An exciton in a spherical nanocrystal with an ionized acceptor

An electron (1) and a hole (2) have the mass ratio m₂/m₁ = 4. In excitonic units, without image forces, H = −0.4∇₁² − 0.1∇₂² + 1/r₁ − 1/r₂ − 1/r₁₂, in the continuum ball r < 2, with ψ = 0 at its wall. Enclose E, the lowest L = 0 level.

Bounds are rounded outwards (lower ones, floors and orbital energies down, and upper ones and Ritz values up). Gaps and differences come from the printed numbers.

With T₁ and T₂ the kinetic terms, 0.6T₁ + 0.06T₂ − 1/r₁₂ is hydrogen-like with 1/μ = 0.492, so it's at least −μ/2 ≥ −1.017. The rest, with 0.4T₁ and 0.94T₂, has independent particles. Their orbitals, bounded by local energies and named as in hydrogen, put floors under the first levels. The last column is an estimate from above, from the largest basis below.
level | orbitals | their energies | floor | Ritz value
1 | 1s 1s | 1.415, −2.660 | −2.262 | −1.501
2 | 2s 1s | 2.969, −2.660 | −0.708 | 0.452
3 | 1s 2s | 1.415, −0.621 | −0.223 | 1.362
4 | 2p 2p | 1.682, −0.643 | 0.022 | 1.550
5 | 1s 3s | 1.415, 0.333 | 0.731 | 1.557
Given a floor ρ under level 2, Temple's inequality is E ≥ ⟨H⟩ − variance/(ρ − ⟨H⟩) for ⟨H⟩ < ρ. Lehmann's method optimizes it, and can use any later floor that exceeds the previous level's Ritz value, as at level 2.

Let x₁, x₂ and x₁₂ be the distances in units of the radius. Trial functions are (1 − x₁)(1 − x₂) times a polynomial Q in them.
Q = 1 has, in the unit ball, ⟨−½∇₁²⟩ = 5, ⟨−½∇₂²⟩ = 5, ⟨1/x₁⟩ = 5/2, ⟨1/x₂⟩ = 5/2 and ⟨1/x₁₂⟩ = 25/14. In H these count 0.2, 0.05, 0.5, −0.5 and −0.5 times. So ⟨H⟩ ≈ 1.0000 + 0.2500 + 1.2500 − 1.2500 − 0.8929, and E ≤ 0.358. That is above the floor −0.708, so Temple's bound is void.
Q = −1 + x₂ has ⟨−½∇₁²⟩ = 5, ⟨−½∇₂²⟩ = 7, ⟨1/x₁⟩ = 5/2, ⟨1/x₂⟩ = 7/2 and ⟨1/x₁₂⟩ = 133/66. So ⟨H⟩ ≈ 1.0000 + 0.3500 + 1.2500 − 1.7500 − 1.0076, and E ≤ −0.157. That is above the floor −0.708, so Temple's bound is void.
Q = −5 − 3x₁ + 17x₂ + x₁₂ + x₁² + 2x₁x₂ − 13x₂² + x₁x₁₂ − x₂x₁₂ − x₁₂² has ⟨−½∇₁²⟩ ≈ 5.20685, ⟨−½∇₂²⟩ = 1712529/78538, ⟨1/x₁⟩ = 447916/196345, ⟨1/x₂⟩ ≈ 6.02981 and ⟨1/x₁₂⟩ = 420357/196345. So ⟨H⟩ ≈ 1.0414 + 1.0903 + 1.1406 − 3.0149 − 1.0705, and E ≤ −0.813. With variance 4.300, Temple subtracts 4.300/0.1051: E ≥ −41.8, which is weaker than level 1's floor.

All Q up to a given degree, with gaps relative to ⟨1/r₁₂⟩ ≈ 1.21:
degree | functions | level whose floor is used | Lehmann lower | Ritz upper | relative gap | seconds, given the integrals
0 | 1 | – | no bound | 0.358 | – | 0.005
1 | 4 | – | no bound | −0.376 | – | 0.004
2 | 10 | 2 | −17 | −0.93 | 13 | 0.009
3 | 20 | 2 | −5.9 | −1.28 | 3.8 | 0.008
4 | 35 | 2 | −3.2 | −1.444 | 1.5 | 0.007
5 | 56 | 2 | −1.91 | −1.491 | 0.35 | 0.01
7 | 120 | 2 | −1.5101 | −1.50174 | 0.0069 | 0.02
9 | 220 | 2 | −1.50222 | −1.50188 | 2.8e-4 | 0.04
The first of these printed bounds to beat the floor −2.262 is at degree 5.

At degree 5, keeping only some powers of x₁₂, with the best Ritz value standing for E:
powers | functions | Lehmann | Ritz | E − Lehmann | Ritz − E
0 only | 21 | −2.22 | −1.466 | 0.72 | 0.036
0, 2, 4 | 34 | −2.19 | −1.482 | 0.69 | 0.020
0, 1 | 36 | −2.00 | −1.489 | 0.50 | 0.013

The best function's kinetic energies are 1.007 and 2.523, and the central charge contributes 1.189 and −5.007 (uncertified). As the radius varies:
radius | lower | upper
1.2 | 0.33761 | 0.33766
1.6 | −0.92717 | −0.92706
2 | −1.50222 | −1.50188
2.4 | −1.8141 | −1.8104
So E changes sign between 1.2 and 1.6.